Ranking 4 shapes of H₆⁵⁺

Shape I: Sites 1–6 are fixed in the xy plane at (0,0), (0,2), (1,1), (3,1), (4,0) and (4,2), with x in units of 0.9 and y in units of 0.9√3.
Shape II: Sites 1–6 are fixed in the xy plane at (0,1), (1,0), (1,2), (3,0), (3,2) and (5,2), with x in units of 0.9 and y in units of 0.9√3.
Shape III: Sites 1–6 are fixed in the xy plane at (0,0), (1,1), (2,0), (3,1), (5,1) and (6,2), with x in units of 0.9 and y in units of 0.9√3.
Shape IV: Sites 1–6 are fixed in the xy plane at (0,2), (2,2), (3,1), (4,0), (6,0) and (7,1), with x in units of 0.9 and y in units of 0.9√3.
Each site holds a proton. An electron in ℝ³ has H = −½Δ − Σ Zᵢ/rᵢ in atomic units, Zᵢ being the 6 charges and rᵢ its distances to them. How do I, II, III and IV rank by the ground energy E, and by E + U with the nuclear repulsion U?

Bounds are rounded outwards (lower ones down, upper ones up). Differences and the percentage come from the printed bounds.

First, each one's point group, its repulsion, and the upper bound from an atomic orbital exp(−Zᵢrᵢ) on the best site:
I (D₂h): U = 5/1.8 + 6/√9.72 + 2/3.6 + 2/√22.68 is in [5.6777, 5.6778]. Site 3 feels the potential 3/1.8 + 2/3.12 ≈ 2.31, and gives E ≤ −2.67.
II (Cs): U = 5/1.8 + 4/√9.72 + 4/3.6 + 2/√22.68 is in [5.5918, 5.5919]. Site 5 feels the potential 2/1.8 + 2/3.12 + 1/3.6 ≈ 2.03, and gives E ≤ −2.43.
III (Cs): U = 7/1.8 + 3/√9.72 + 1/3.6 + 3/√22.68 + 1/√38.88 is in [5.9192, 5.9193]. Site 4 feels the potential 3/1.8 + 2/3.12 ≈ 2.31, and gives E ≤ −2.67.
IV (Cs): U = 5/1.8 + 3/√9.72 + 2/3.6 + 3/√22.68 + 1/√38.88 + 1/√42.12 is in [5.2399, 5.2400]. Site 3 feels the potential 2/1.8 + 2/3.12 + 1/3.6 ≈ 2.03, and gives E ≤ −2.43.

By Lieb's monotonicity theorem, E can't fall if none of the 15 distances shrinks.
E(III) ≤ E(IV): sending III's sites 1–6 to IV's 5, 4, 6, 3, 2, 1 stretches R₂₃ from 1.8 to 3.12, R₃₄ from 1.8 to 3.6, R₃₅ from 3.12 to 4.76 and R₃₆ from 4.76 to 6.49.

Write E = −k²/2. Relative to −½Δ + k²/2, each k/rᵢ has the eigenvalue 1/n on the nth shell of Sturmians (hydrogen orbitals with exponent k) about its site. Raising these to 1/(N+1) past shell N can only strengthen the attraction, and dropping them only weaken it, so finite matrices enclose E (Birman–Schwinger). The table has these enclosures, and how many of the 6 pairs they order.
N | I | II | III | IV | by E | by E+U | time
2 | [−3.78, −1.74] | [−3.75, −1.67] | [−3.86, −1.91] | [−3.75, −1.58] | 0 | 0 | 0.1 s
4 | [−2.97, −2.61] | [−2.85, −2.45] | [−3.10, −2.61] | [−2.78, −2.23] | 0 | 0 | 0.1 s
6 | [−2.903, −2.846] | [−2.758, −2.680] | [−2.99, −2.85] | [−2.65, −2.52] | 5 | 6 | 0.2 s
8 | [−2.892, −2.871] | [−2.745, −2.718] | [−2.966, −2.930] | [−2.627, −2.587] | 6 | 6 | 0.8 s
10 | [−2.889, −2.877] | [−2.740, −2.727] | [−2.961, −2.946] | [−2.621, −2.602] | 6 | 6 | 3.2 s

With the best bounds above, the differences in E are I − III in [0.057, 0.084], II − I in [0.137, 0.162] and IV − II in [0.106, 0.138]. So III < I < II < IV. The widest enclosure is 5.8% of the least difference between III and IV, 0.325. The differences in E + U are I − IV in [0.150, 0.182], II − I in [0.051, 0.077] and III − II in [0.093, 0.122]. So IV < I < II < III. I beats II although its nuclei repel more.